A particle in a polyiamond of 13 triangles

·· ▲A ·· ·· ·· ··
·· ▼B ▲C ▼D ▲E ▼F
▼G ▲H ▼I ▲J ▼K ··
·· ·· ·· ▼L ▲M ··

These equilateral triangles of side 1 are joined along their common edges. Bound the lowest eigenvalue λ₁ of the continuum −∇² with hard walls. Then enclose the next levels.

Bounds are rounded outwards (lower ones down, upper ones up), and the tabulated levels μ are rounded down. Gaps and ratios come from the printed bounds.

The area is 13√3/4, so Faber–Krahn gives λ₁ ≥ 3.227. Along the three lattice directions, chord lengths ℓ are at most (4, 3, 3) in J; (4, 3, 2) in C and I; (3, 3, 2) in E and K. Each chord costs at least π²/ℓ², |∇ψ|² is 2/3 of the three squared derivatives' sum, and no triangle, listed or not, has a smaller Σ1/ℓ² than the first, so λ₁ ≥ (2π²/3)(1/16 + 1/9 + 1/9) ≥ 1.873.

Crouzeix–Raviart functions are linear on each triangle and match only at edge midpoints. Their lowest level μ obeys μu = 16u − 4s, where s sums u over the other edges of an edge's two triangles. By Collatz–Wielandt, the largest s/u for any positive u on the 13 inner edges bounds μ from below:

edge | u | s | s/u ≤
AB | 11 | 33 | 3.000
BC | 33 | 11 + 37 + 53 = 101 | 3.061
CD | 37 | 33 + 53 + 27 = 113 | 3.055
CI | 53 | 33 + 37 + 39 + 53 = 162 | 3.057
DE | 27 | 37 + 18 + 27 = 82 | 3.038
EF | 18 | 27 + 27 = 54 | 3.000
EK | 27 | 27 + 18 + 37 = 82 | 3.038
GH | 13 | 39 | 3.000
HI | 39 | 53 + 13 + 53 = 119 | 3.052
IJ | 53 | 53 + 39 + 37 + 33 = 162 | 3.057
JK | 37 | 27 + 53 + 33 = 113 | 3.055
JL | 33 | 53 + 37 + 11 = 101 | 3.061
LM | 11 | 33 | 3.000

So μ ≥ 16 − 4×101/33 = 124/33, from BC and JL. Liu's bound 1/λ₁ ≤ 1/μ + (0.1893h)² allows for what such functions miss on triangles of side h. With h = 1 it gives λ₁ ≥ 3.311. From above, take a continuous piecewise linear ψ with these values on the lattice with h = 1/2, where dots lie on the wall:

         ·
       ·   ·
     ·   2   ·   ·   ·   ·   ·
       ·   7  13  12   6   ·
 ·   ·   ·  15  19  12   ·
   ·   2   8  15  13   ·
     ·   ·   ·   7   ·
               ·   2   ·
                 ·   ·   ·

With Σψ² = 1647 and Σψψ′ = 3411 over neighbouring pairs, λ₁ ≤ 32(4941 − 3411)/(4941 + 3411) ≤ 5.863. On finer meshes, the same two methods give:

h | edges | μ | lower | upper | gap/upper | time
1/2 | 65 | 4.6046 | 4.422 | 5.858 | 25% | 10 ms
1/4 | 286 | 4.900 | 4.846 | 5.305 | 8.7% | 10 ms
1/8 | 1196 | 5.004 | 4.990 | 5.146 | 3.0% | 30 ms
1/16 | 4888 | 5.043 | 5.039 | 5.095 | 1.1% | 0.3 s (also bounding λ₂ to λ₉)

The finest mesh also proves λ₂ ≥ ρ = 11.4. For a normalized trial state u of energy Λ < ρ and a field σ with div σ = −Λu, let η² = ∫|σ − ∇u|². Lehmann–Goerisch gives 1/λ₁ ≤ 1/Λ + ρη²/(Λ²(ρ − Λ)).

degree | triangles | η² | lower | upper Λ | gap/upper | time
2 | 52 | 0.089 | 4.97 | 5.132 | 3.2% | 20 ms
4 | 52 | 0.021 | 5.042 | 5.080 | 0.75% | 30 ms
2 | 132, graded | 0.0173 | 5.051 | 5.083 | 0.63% | 20 ms
4 | 212, graded | 0.000103 | 5.06650 | 5.06669 | 0.0037% | 30 ms

With λ₆ ≥ 21.2 and five trial states of degree 4, the matrix form of the same bound gives:

level | Liu, h = 1/16 | lower | upper | upper over λ₁'s
2 | 11.49 | 11.5726 | 11.5739 | 2.28
3 | 12.02 | 12.0940 | 12.0947 | 2.39
4 | 16.43 | 16.5414 | 16.5435 | 3.27
5 | 19.24 | 19.3503 | 19.3553 | 3.82